A Delsarte–Yudin test of the axes through an eigenspace embedding of the Tutte–Coxeter graph as a ground state of 1/r² on ℝP⁹

N = 30 undirected axes in ℝ¹⁰ act as classical particles. Two at an angle θ have the distance r = sin θ. The energy E sums 1/r² over all 435 pairs, and E₀ is its minimum. The candidate is the axes through the vertices of the Tutte–Coxeter graph, which is distance-regular with intersection array {3, 2, 2, 2; 1, 1, 1, 3}, projected on the eigenspace 0 of its adjacency matrix and normalized.

Bounds are rounded outwards (lower ones down, upper ones up). Unlike other decimals, differences from a bound (also as percentages) use its printed value.

A vertex has 3, 6, 12, 8 others at graph distances 1, 2, 3, 4. The eigenvalue equation for the inner products t_i at distance i reads 3t₁ = 0, 1 + 2t₂ = 0, t₁ + 2t₃ = 0, t₂ + 2t₄ = 0, so they are 0, −1/2, 0, 1/4. Their squares sum to 3 over all vertices, which confirms the dimension 30/3 = 10. For axes these inner products are squared.

With t = cos²θ, a pair has f(t) = 1/(1 − t). The zonal polynomials of ℝP⁹ are P₁ = (10t − 1)/9, P₂ = (56t² − 24t + 1)/33, P₃ = (1344t³ − 1120t² + 210t − 5)/429, P₄ = (8448t⁴ − 10752t³ + 4032t² − 448t + 7)/1287, … Decimals are calculated from unrounded values, and then rounded.
t | partners n | f | P₁ | P₂ | P₃ | P₄
0 | 15 | 1 | −1/9 | 1/33 | −5/429 | 7/1287
1/16 | 8 | 16/15 | −1/24 | −3/352 | 87/9152 | −661/109824
1/4 | 6 | 4/3 | 1/6 | −1/22 | −1/286 | 4/429
So E/N = ½ Σ n f = 473/30. The candidate's structure factors S_k = 1 + Σ n P_k are S₁ = 0, S₂ = 49/44, S₃ = 1007/1144, S₄ = 4985/4576, so it's a 1-design. Any configuration's S_k are sums of squares, and for h = Σ c_k P_k,
2E/N = 30c₀ − h(1) + Σ n (f − h) + Σ_(k≥1) c_k S_k.
A bound needs h ≤ f and c₁, c₂, … ≥ 0.

Interpolating f at its own 0, 1/16, 1/16, 1/4, 1/4 gives Newton coefficients 1, 16/15, 256/225, 1024/675, 4096/2025, and h = 5387/4725 + (7652/4725) P₁ + (946/567) P₂ + (3016/2835) P₃ + (208/675) P₄. It proves E₀/N ≥ 14.201, and misses the candidate by (c₂S₂ + c₃S₃ + c₄S₄)/2 ≈ 1.57.

With S₁ = 0 the 29 partners have the mean t = 2/29, so Jensen's inequality suggests a tangent there. At t = 2/29, f = 29/27 and f′ = 841/729, so the tangent is h = 899/810 + (841/810) P₁. The slack f − h = (841/729)(t − 2/29)²/(1 − t) is nonnegative on [0, 1). Hence E₀/N ≥ (30c₀ − h(1))/2 = (30 × 899/810 − 58/27)/2, and
15.574 ≤ E₀/N ≤ 15.767.

These bounds differ by 0.193, which is 24% of the 0.805 saved over random positions. Of the slack, 21.4% comes from t = 0, 0.1% from t = 1/16 and 78.5% from t = 1/4. The candidate is not a ground state: numerical descent reaches a verified E/N ≤ 15.587, which is below the candidate's E/N by 0.180, or 93% of the gap. So 15.574 ≤ E₀/N ≤ 15.587.